Quantum bond vibrations in a C₁₆H₁₄²⁻ skeleton with two six-membered rings

In a Su–Schrieffer–Heeger model without Coulomb terms, 18 π electrons in all, each of spin ½, move on 16 carbon atoms, bonded along 1–2–3–4–5–6–7–8–9–10–11–12–13–14–15–6, 3–16, 8–13. The one-electron matrix h has −t on each of the 17 bonds, and each t is the coordinate of its own untruncated oscillator, with the potential (t − 1)²/κ and the quantum ω. In units of an unstrained bond's hopping, κ = 0.5 and ω = 0.05. Enclose the ground energy E, counted from the free oscillators' zero-point energy.

Bounds are rounded outwards (lower ones down, upper ones up), and both terms of a bond's energy are rounded so as to lower it. The tables' gaps come from the printed numbers.

At t = 1, det(x + h) = x¹⁶ − 17x¹⁴ + 114x¹² − 389x¹⁰ + 728x⁸ − 752x⁶ + 409x⁴ − 104x² + 9. The occupied Hückel levels are −2.349, −1.996, −1.721, −1.339, −1.181, −0.861, −0.662, −0.412, 0.412, which give −20.218. A Lewis structure that doubles 1–2, 3–16, 4–5, 6–15, 7–8, 9–10, 11–12, at t = 1.5, gives E ≤ −7·2.5 = −17.5.

At any geometry the electrons' energy is at least −tr|X| + 2μ, with X = h − μ, and tr|X| ≤ tr(A + XA⁻¹X)/2 for every matrix A > 0. That is quadratic in the t's, so H lies above a set of softened harmonic oscillators. For μ = 0 and a diagonal A, each atom adds −A/2. A bond gains −ct², with c the mean of 1/A on its two atoms, and its ground energy is −c/(1 − κc) + (ω/2)(√(1 − κc) − 1).
A = 2, as in McClelland's bound, gives E ≥ −16·1 − 17(0.6667 + 0.0034) = −27.3917. Better, take A = 1.4 on the two atoms with one bond, 1.9 on the ten atoms with two bonds and 2.3 on the four atoms with three bonds:
one bond of type 1–2: c = 165/266, 1 − κc = 367/532, energy −0.8992 − 0.0043
one bond of type 1–3: c = 185/322, 1 − κc = 459/644, energy −0.8062 − 0.0039
five bonds of type 2–2: c = 10/19, 1 − κc = 14/19, energy −0.7143 − 0.0036
nine bonds of type 2–3: c = 210/437, 1 − κc = 332/437, energy −0.6326 − 0.0033
one bond of type 3–3: c = 10/23, 1 − κc = 18/23, energy −0.5556 − 0.0029
So E ≥ −(2·1.4 + 10·1.9 + 4·2.3)/2 − 1·0.9035 − 1·0.8101 − 5·0.7179 − 9·0.6359 − 1·0.5585 = −27.0847.

From above, relaxing the bonds to t = 1 + κp, with p the bond order, moves the levels to −3.02, −2.56, −2.23, −1.76, −1.54, −1.19, −0.94, −0.52, 0.52, at an elastic cost of 3.134. From the unrounded levels, that determinant gives E ≤ −23.330, and mixing in states with one phonon and one electron–hole pair gives E ≤ −23.356 (20 ms). The unrounded levels' HOMO–LUMO gap goes from 0.249 to 0.417. The tables give upper minus lower bound relative to the upper bound's gain over Hückel, here 3.138. The choice A = |X|, with μ at the Fermi level, makes the inequality exact at one geometry. At the relaxed one its diagonal is 1.37, 1.78, 2.09, 1.65, 1.66, 2.07, 1.62, 2.08, 1.70, 1.78, 1.76, 1.71, 2.04, 1.72, 1.72, 1.17. The first two rows are worked above, and each later bound is a separate certificate with a full matrix A.
A | E ≥ | gap
a number | −27.3917 | 129%
by number of bonds | −27.0847 | 119%
|X| with every t ≈ 1.30 | no bound: the oscillators are unstable | undefined
|X| at the relaxed geometry | −23.484 | 4.1%
optimized (30 ms) | −23.474 | 3.8%

At the relaxed geometry the comparison potential touches the true one and is convex, so for classical nuclei that geometry is the global minimum (to 10⁻⁶ in energy). The optimized A leaves frequencies of 0.40 to 0.86 times ω. Against the determinant it loses 0.144, 5.3% of that in the potential's minimum and 94.7% in zero-point energy, while the phonon admixture gains 0.026. Uncertified:
bonds | Hückel p | relaxed t | mean t in the lower bound
1–2 | 0.85 | 1.45 | 1.44
2–3 | 0.45 | 1.19 | 1.20
3–4 | 0.59 | 1.30 | 1.29
3–16 | 0.56 | 1.30 | 1.31
4–5 | 0.57 | 1.26 | 1.28
5–6 | 0.57 | 1.31 | 1.29
6–7 | 0.52 | 1.24 | 1.25
6–15 | 0.51 | 1.24 | 1.24
7–8, 12–13 | 0.60 | 1.31 | 1.30
8–9 | 0.53 | 1.26 | 1.26
8–13 | 0.50 | 1.25 | 1.25
9–10 | 0.70 | 1.36 | 1.35
10–11 | 0.62 | 1.30 | 1.31
11–12 | 0.66 | 1.33 | 1.33
13–14 | 0.50 | 1.23 | 1.24
14–15 | 0.77 | 1.40 | 1.38

one change | range of relaxed t | E ≥, relaxed A | E ≥, optimized A | E ≤ | gap
ω = 0.03 | as above | −23.423 | −23.419 | −23.346 | 2.3%
ω = 0.3 | as above | −24.248 | −24.060 | −23.460 | 19%
ω = 0.5 | as above | −24.859 | −24.459 | −23.526 | 28%
ω = 1 | as above | −26.388 | −25.338 | −23.653 | 49%
κ = 0.1 | 1.04 to 1.09 | −20.872 | −20.871 | −20.843 | 4.5%
κ = 0.2 | 1.09 to 1.17 | −21.524 | −21.522 | −21.470 | 4.2%
κ = 0.3 | 1.12 to 1.27 | −22.177 | −22.173 | −22.097 | 4.0%
κ = 1.2 | 1.37 to 2.14 | unstable | −28.102 | −27.804 | 3.9%
κ = 1.5 | 1.42 to 2.44 | unstable | −30.152 | −29.732 | 4.4%